Anticommutation bounds for Ising bonds with mixed axes in a field on a ring of 8 with second-neighbour bonds

With Pauli matrices X, Y, Z on 8 sites, H is the sum of
2XᵢXⱼ on i–j = 1–2, 2–4, 2–8, 3–4, 4–6, 5–6, 6–8, 7–8
ZᵢZⱼ on i–j = 1–3, 1–7, 1–8, 2–3, 3–5, 4–5, 5–7, 6–7
−Zᵢ on every site
Bound its lowest eigenvalue E₀.

Bounds, including those on the stars' eigenvalues, are rounded outwards (lower ones down, upper ones up). Percentages come from the printed bounds.

The 24 terms alone give E₀ ≥ −8×2 − 16×1 = −32. If strings P anticommute in pairs, (Σ cP)² = Σ c². Split H into such groups, and add up their minima:
  2X₁X₂ − Z₁ ≥ −√5
  2X₂X₄ + Z₂Z₃ ≥ −√5
  2X₂X₈ − Z₈ ≥ −√5
  2X₃X₄ − Z₃ ≥ −√5
  2X₄X₆ − Z₄ ≥ −√5
  2X₅X₆ − Z₅ ≥ −√5
  2X₆X₈ − Z₆ ≥ −√5
  2X₇X₈ − Z₇ ≥ −√5
  the 8 terms left, one by one, ≥ −8
So E₀ ≥ −8×√5 − 8×1 ≥ −25.889.

Halving some terms between two groups does better:
  X₁X₂ + Z₁Z₇ ≥ −√2
  X₁X₂ − Z₁ ≥ −√2
  X₂X₄ − Z₂ ≥ −√2
  X₂X₄ − Z₄ ≥ −√2
  X₂X₈ + Z₁Z₈ ≥ −√2
  X₂X₈ + Z₂Z₃ ≥ −√2
  X₃X₄ + Z₁Z₃ ≥ −√2
  X₃X₄ − Z₃ ≥ −√2
  X₄X₆ + Z₄Z₅ ≥ −√2
  X₄X₆ − Z₆ ≥ −√2
  X₅X₆ + Z₃Z₅ ≥ −√2
  X₅X₆ − Z₅ ≥ −√2
  X₆X₈ + Z₆Z₇ ≥ −√2
  X₆X₈ − Z₈ ≥ −√2
  X₇X₈ + Z₅Z₇ ≥ −√2
  X₇X₈ − Z₇ ≥ −√2
So E₀ ≥ −16×√2 ≥ −22.628.

Or split H into stars, each with the field on a site and half of each of its bonds. Their lowest eigenvalues are at least −2.693 for {1,3,5,7} and −3.355 for {2,4,6,8}, so E₀ ≥ −24.192.

From above, take a stabilizer state with X₁X₂ = X₂X₄ = X₂X₈ = X₃X₄ = X₄X₆ = X₅X₆ = X₇X₈ = −1. Then X₆X₈ = X₂X₄·X₂X₈·X₄X₆ = −1. The other 16 terms average 0, as each anticommutes with one of these (Z₁Z₃ with X₁X₂, Z₁Z₇ with X₁X₂, Z₁Z₈ with X₁X₂, Z₂Z₃ with X₁X₂, Z₃Z₅ with X₃X₄, Z₄Z₅ with X₂X₄, Z₅Z₇ with X₅X₆, Z₆Z₇ with X₄X₆, …). So E₀ ≤ −8×2 = −16.

Diagonalization certifies −17.45081 ≤ E₀ ≤ −17.45080. Relative to that upper bound, the groups are 30% off, the stars 39% and the stabilizer state 8.3%. A moment bound minimizes ⟨H⟩ requiring only ⟨O†O⟩ ≥ 0, for O in the span of 1 and:
  the 24 single Paulis (26 moments after symmetry): E₀ ≥ −24.548, 41% off
  the 24 terms, knowing only which anticommute (Lovász): E₀ ≥ −22.628, 30% off
  the terms, with their true products (56 moments): E₀ ≥ −18.489, 5.9% off
  + all strings on a site or bond (466 moments, 0.4 s): E₀ ≥ −17.480, 0.17% off
  + products of touching terms (586 moments, 1 s): E₀ ≥ −17.4547, 0.022% off
  + products of any two terms (1088 moments, 8 s): E₀ ≥ −17.45081, <0.001% off

Uncertified means of each type of term:
term | Lovász | last relaxation | a ground state
XX | −0.707 | −0.923 | −0.923
ZZ | −0.707 | −0.176 | −0.176
Z | 0.707 | 0.159 | 0.159